A Delsarte–Yudin test of the stabilizer states of 3 qubits as a ground state of exp(−2r²) on ℂP⁷

N = 1080 pure states of a system with 8 levels act as classical particles. Unit vectors x and y have the distance r = √(1 − |⟨x,y⟩|²). The energy E sums exp(−2r²) over all 582660 pairs, and E₀ is its minimum. The candidate is all stabilizer states of 3 systems with 2 levels each.

Bounds are rounded outwards (lower ones down, upper ones up). Unlike other decimals, differences from a bound (also as percentages) use its printed value, and shares of the slack are rounded so that they add up.

A Lagrangian subspace of GF(2)⁶ meets 1, 14, 56, 64 such subspaces in codimension k = 0, 1, 2, 3. Each carries a basis, of which 2^k states have the squared overlap 2^(−k) with a given state, and the rest none.

With t = |⟨x,y⟩|², a pair has f(t) = exp(2t − 2). The zonal polynomials of ℂP⁷ are P₁ = (8t − 1)/7, P₂ = (45t² − 18t + 1)/28, P₃ = (220t³ − 165t² + 30t − 1)/84, P₄ = (1001t⁴ − 1144t³ + 396t² − 44t + 1)/210, … Decimals are calculated from unrounded values, and then rounded.
t | partners n | f | P₁ | P₂ | P₃ | P₄
0 | 315 | 0.13533528 | −1/7 | 1/28 | −1/84 | 1/210
1/8 | 512 | 0.17377394 | 0 | −5/256 | 11/1536 | −59/40960
1/4 | 224 | 0.22313016 | 1/7 | −11/448 | −1/224 | 67/17920
1/2 | 28 | 0.36787944 | 3/7 | 13/112 | 1/336 | −13/1120
So E/N = ½ Σ n f = 95.94233. The candidate's structure factors S_k = 1 + Σ n P_k are S₁ = 0, S₂ = 0, S₃ = 0, S₄ = 91/40, so it's a 3-design. Any configuration's S_k are sums of squares, and for h = Σ c_k P_k,
2E/N = 1080c₀ − h(1) + Σ n (f − h) + Σ_(k≥1) c_k S_k.
A bound needs h ≤ f and c₁, c₂, … ≥ 0.

Interpolating f at its own 0, 1/8, 1/8, 1/4, 1/4, 1/2, 1/2 gives Newton coefficients 0.13533528, 0.30750928, 0.32030884, 0.23242373, 0.12214254, 0.055131969, 0.01999055, and h = 0.17851857 + 0.36447687 P₁ + 0.28618857 P₂ + 0.12545904 P₃ + 0.036193606 P₄ + 0.0074170548 P₅ + 0.00099500477 P₆. It proves E₀/N ≥ 95.9004, and misses the candidate by (c₄S₄ + c₆S₆)/2 ≈ 0.0419.

In an ideal 3-design, the 1079 partners would have Σt = 134, Σt² = 29, Σt³ = 8. Gauss quadrature puts them at the roots of 635t² − 226t + 11, that is at 0.0582, 0.2977, with weights 781.68, 297.32. Let h touch f nearby. The divided differences of f at 1/15, 1/15, 3/10, 3/10 are
order 0: 0.15463826, 0.15463826, 0.24659696, 0.24659696
order 1: 0.30927653, 0.39410871, 0.49319393
order 2: 0.3635665, 0.42465093
order 3: 0.26179041
Newton's products expand as
t − 1/15 = 7/120 + (7/8) P₁
(t − 1/15)² = 7/450 + (7/30) P₁ + (28/45) P₂
(t − 1/15)²(t − 3/10) = 7/13500 + (301/9900) P₁ + (133/675) P₂ + (21/55) P₃
So h = 0.17847062 + 0.36340863 P₁ + 0.27780156 P₂ + 0.09995634 P₃. The slack f − h = (t − 1/15)²(t − 3/10)² f⁽⁴⁾(ξ)/24 is nonnegative, like every derivative of f. Hence E₀/N ≥ (1080c₀ − h(1))/2 ≈ (1080 × 0.17847062 − 0.91963715)/2, and
95.9143 ≤ E₀/N ≤ 95.9424.

These bounds differ by 0.0281, which is 7.6% of the 0.368 saved over random positions. Of the slack, 27.3% comes from t = 0, 12.2% from t = 1/8, 4.5% from t = 1/4 and 56.0% from t = 1/2.

Lower degrees give 93.5 (degree 1, contacts at 0.124) and 95.70 (degree 2, contacts at 0, 0.216).